A moment hierarchy for Cr₉ as a tube of 3 stacked triangles

All 9 sites are Cr³⁺ (s = 3/2). H = Σ J Sᵢ·Sⱼ over 15 bonds (model values, cm⁻¹):
J = 12 on 1–4, 2–5, 3–6, 4–7, 5–8, 6–9
J = 10 on 1–2, 1–3, 2–3, 4–5, 4–6, 5–6, 7–8, 7–9, 8–9
It has 262,144 states and 12 site symmetries. Enclose its ground-state energy E₀.

Bounds are rounded outwards (lower ones down, upper ones up). Gaps and percentages come from the printed bounds.

Luttinger–Tisza. As a matrix, J + diag(μ) ⪰ 0 for μ = 22 on {1,2,3,7,8,9} and 34 on {4,5,6}. Then H + ½Σ μSᵢ² is a sum of squares, and E₀ ≥ −½Σ μ s(s+1) = −½(6×22×3.75 + 3×34×3.75) ≥ −438.75. With s² instead, unentangled states have ⟨H⟩ ≥ −263.25.

Or split H into solvable pieces and their symmetry images, and add up the minima. S(A) sums the spins on the sites A:
  5 S(1,2,3)² ≥ 5×(1/2)×(3/2) = 3.75; likewise S(7,8,9)²
  12 S₄·S(1,7) ≥ −12×(3/2)×(3 + 1) = −72; likewise S₅·S(2,8) and S₆·S(3,9)
  5 S(4,5,6)² ≥ 5×(1/2)×(3/2) = 3.75
Subtract the squares' s(s+1) terms, 45×3.75 = 168.75. So E₀ ≥ 2×3.75 − 3×72 + 3.75 − 168.75 = −373.5. Luttinger–Tisza's optimum would make 12 S₄·S(1,7) ≈ −90, below its minimum.

From above, couple spins of sizes a and b to c (a ⊗ b → c), step by step. In a coupled state Sᵢ acts as gᵢS(A) (projection theorem), with g = 1 at first. Joining A to B adds the energy K times the product S(A)·S(B), where K = Σ J gᵢgⱼ over the bonds between them:
  Align S(1,7) to 3: g = 1/2.
  Align S(2,8) to 3: g = 1/2.
  Align S(3,9) to 3: g = 1/2.
  S(1,7) with S₄, 3 ⊗ 3/2 → 3/2: product (3.75 − 12 − 3.75)/2 = −6, K = 2×12×(1/2) = 12, energy −72; g scales by (12 − 6)/3.75 = 8/5 and −3/5.
  S(2,8) with S₅, 3 ⊗ 3/2 → 3/2: product (3.75 − 12 − 3.75)/2 = −6, K = 2×12×(1/2) = 12, energy −72; g scales by (12 − 6)/3.75 = 8/5 and −3/5.
  S(1,4,7) with S(2,5,8), 3/2 ⊗ 3/2 → 2: product (6 − 3.75 − 3.75)/2 = −0.75, K = 2×10×(4/5)×(4/5) + 10×(−3/5)×(−3/5) = 16.4, energy −12.3; g scales by 1/2 and 1/2.
  S(1,2,4,5,7,8) with S₆, 2 ⊗ 3/2 → 7/2: product (15.75 − 6 − 3.75)/2 = 3, K = 2×10×(−3/10) = −6, energy −18; g scales by (6 + 3)/15.75 = 4/7 and 3/7.
  S(1,2,4…8) with S(3,9), 7/2 ⊗ 3 → 1/2: product (0.75 − 15.75 − 12)/2 = −13.5, K = 4×10×(8/35)×(1/2) + 2×12×(3/7)×(1/2) = 68/7, energy −918/7.
So E₀ ≤ −2×72 − 12.3 − 18 − 918/7 = −21381/70, with S = 1/2.

Matrix-product states of spin 1/2 keeping 10, 30 and 84 multiplets (2 s) certify E₀ ≤ −324.39, −327.21 and −327.22. From below, minimize ⟨H⟩ over moments that obey ⟨O†O⟩ ≥ 0 for O in a growing span of operators, and two commutator conditions that any ground state meets. Quadratics are Sᵢ·Sⱼ, Sᵢ×Sⱼ and the symmetric traceless tensors SᵢᵃSⱼᵇ (also with i = j). Gaps are relative to the best trial energy, −327.22:
  the identity and the 9 spins, which is Luttinger–Tisza with the best μ (6 moments, <0.1 s): E₀ ≥ −438.75, gap 34%
  + quadratics on the 15 bonds (51 moments, <0.1 s): E₀ ≥ −340.83, gap 4.2%
  + quadratics on 30 pairs within distance 2 (79 moments, 0.1 s): E₀ ≥ −336.82, gap 2.9%
  + quadratics on all 36 pairs (80 moments, 0.1 s): E₀ ≥ −336.60, gap 2.9%
  + ⟨[H, Sᵢ·Sⱼ×Sₖ]⟩ = 0 (80 moments, <0.1 s): E₀ ≥ −336.40, gap 2.8%
  + ⟨[O†, [H, O]]⟩ ≥ 0 (80 moments, 0.3 s): E₀ ≥ −334.97, gap 2.4%
  + Sᵢ(Sⱼ·Sₖ) and Sᵢ·Sⱼ×Sₖ on connected sites (427 moments, 0.7 s): E₀ ≥ −331.15, gap 1.2%
So −36.795 ≤ E₀/9 ≤ −36.357. Entanglement gains at least −263.25 + 327.22 = 63.97 cm⁻¹, and the enclosure's width, 3.93, is 6.1% of that.

The quadratics gain 102.15 in reaching −336.60. That bound falls to −343.84 (7% of the gain lost) without Sᵢ·Sⱼ, falls to −399.02 (61% of the gain lost) without Sᵢ×Sⱼ and falls to −336.65 (under 1% of the gain lost) without the tensors.

Uncertified mean ⟨Sᵢ·Sⱼ⟩ in the last relaxation (trial state in brackets):
  distance 1: −1.51 (−1.46) on 6 pairs like 1–2, −2.82 (−2.80) on 6 pairs like 1–4, −1.25 (−1.25) on 3 pairs like 4–5
  distance 2: 1.10 (1.09) on 12 pairs like 1–5, 2.07 (2.09) on 3 pairs like 1–7
  distance 3: −1.09 (−1.09) on 6 pairs like 1–8
The pieces' gap of 14% arises as the trial state's unrounded correlations give 5 S(1,2,3)² ≈ 12.4 against 3.75, 12 S₄·S(1,7) ≈ −67.3 against −72 and 5 S(4,5,6)² ≈ 19 against 3.75.

With ⟨H⟩ at most the trial energy, quadratics and commutators certify that in any ground state ⟨Sᵢ·Sⱼ⟩, averaged over the 3 pairs like 4–5, is in [−1.43, −1.05], out of [−3.75, 2.25]. Likewise S(S+1) ≤ 2.6, so the total spin is 1/2.